A Landau-level droplet of twelve bosons at L = 29 with V₀, V₂ and V₄ repulsion: bounds from smaller clusters

Twelve bosons in the plane are restricted to one Landau level, with orbitals of angular momentum 0, 1, 2, … and total angular momentum L = 29, which leaves 3,655 states. A pair of relative angular momentum m (even) has the energy V_m = 1 at m = 0, 0.5 at m = 2, 0.25 at m = 4 and 0 beyond. Bound the least interaction energy E.

Bounds are rounded outwards (lower ones down, upper ones up), the certificate's constant down, and the first term of each S(x) up. Gaps come from the printed numbers.

The energy is Σ V_m n_m, where n_m ≥ 0 is the mean number of pairs with that m, so conditions on the n_m bound it from below. The m of the 66 pairs sum to 12/2 times the part of L that isn't in the centre of mass, so Σ m n_m ≤ 12·29/2 = 174, a mean m ≤ 29/11. The optimum, on the convex hull of V_m, is n₂ = 55.5 and n₆ = 10.5, with V₂ = 0.5 and V₆ = 0, so E ≥ 55.5·0.5 + 10.5·0 → 27.75.

The guiding-centre structure factor at wave number √x is a mean square. Averaged over directions, that says S(x) = 6 exp(x/2) + Σ n_m L_m(x) ≥ 0, with Laguerre's L_m. With the first term rounded up, that optimum has S(1.5) ≈ 12.71 + 55.5·(−0.875) + 10.5·0.425 ≈ −31.4. Imposing it at 19 points up to x = 5 gives 31.03, at n₀ ≈ 13.13, n₂ ≈ 35.80 and n₆ ≈ 17.07 (rounded afterwards). The rounded certificate is V_m ≥ 0.8764 − 0.1464 m + 0.1233 L_m(1.2) for m = 0, 2, …, 28, so E ≥ 66·0.8764 − 0.1464·174 − 0.1233·10.94 ≥ 31.01. The unrounded certificate, which isn't printed, proves the stronger 31.03.

Clusters give another bound. Let e_k(M) be the least energy of k particles with angular momentum M. Any k of the twelve have the same energy per pair as the whole, and a mean internal M ≤ 29(k − 1)/11, so the lower convex hull of e_k over all M ≤ 29 bounds that energy. Only M near the mean are listed, but the hull also takes in the others, bounded by diagonalization or by the hull for k − 1.
k = 3, mean M ≤ 58/11: for M = 1 to 10, e₃ ≥ 3, 2.25, 1.875, 1.7812, 1.5468, 1.125, 1.1249, 0.8437, 0.5856, 0.5856. The one internal state at M = 3 has (3 V₀ + 9 V₂)/4. The hull rests on M = 3 and 6, so E ≥ (66/3)·[(8/33)·1.875 + (25/33)·1.125] ≥ 28.75.
k = 4, mean M ≤ 87/11: for M = 3 to 12, e₄ ≥ 4.5, 4, 3.9999, 3.3454, 3.0937, 2.683, 2.4776, 2.3307, 2.0061, 1.669. The hull rests on M = 4 and 8, so E ≥ (66/6)·[(1/44)·4 + (43/44)·2.683] ≥ 29.84.
k = 5, mean M ≤ 116/11: for M = 6 to 15, e₅ ≥ 6.5783, 6.1992, 5.6017, 5.2526, 4.8575, 4.608, 4.1431, 3.9906, 3.6121, 3.2369. The hull rests on M = 10 and 12, so E ≥ (66/10)·[(8/11)·4.8575 + (3/11)·4.1431] ≥ 30.77.
k = 6, mean M ≤ 145/11: for M = 9 to 18, e₆ ≥ 9.022, 8.4837, 8.1176, 7.5616, 7.3401, 6.781, 6.3152, 6.1342, 5.7239, 5.2382. The hull rests on M = 12 and 15, so E ≥ (66/15)·[(20/33)·7.5616 + (13/33)·6.3152] ≥ 31.11.
k = 7, mean M ≤ 174/11: for M = 11 to 20, e₇ ≥ 12.5534, 11.9673, 11.594, 10.8831, 10.4035, 10.0242, 9.4981, 8.9408, 8.7783, 8.2436. The hull rests on M = 14 and 18, so E ≥ (66/21)·[(6/11)·10.8831 + (5/11)·8.9408] ≥ 31.42.

From above, the best single configuration, in the orbitals 0³ 3⁸ 5¹ (exponents are occupations), has n₀, n₂, …, n₁₄ ≈ 21.44, 25.63, 6.19, 9.25, 3.50, 0, 0, 0 and, from all its unrounded n_m, E ≤ 35.80. Diagonalization gives 16.97, 26.43, 7.74, 14.37, 0.47, 0.02, 0.003, 7×10⁻⁵ and E ≤ 32.13.
bound | largest matrix | E ≥ | gap/32.13 | time
pairs | 1 | 27.75 | 14% | –
pairs and S(x) | 1 | 31.03 | 3.4% | 8 ms
k = 3 | 19 | 28.75 | 11% | 10 ms
k = 4 | 34 | 29.84 | 7.1% | 9 ms
k = 5 | 192 | 30.77 | 4.2% | 30 ms
k = 6 | 931 | 31.11 | 3.2% | 0.9 s
k = 7 | 860 | 31.42 | 2.2% | 0.8 s

For L = 26 to 31, the best of these methods, rerun at each L (reaching k = 8, 8, 8, 7, 7 and 7, with clusters capped at 1,600 states), put E in [34.16, 34.61], [33.28, 33.68], [32.40, 33.04], [31.42, 32.13], [30.59, 31.17], [29.76, 30.78]. So it falls strictly on reaching L = 27, 28, 29 and 30, where the lowest state can't be a centre-of-mass excitation.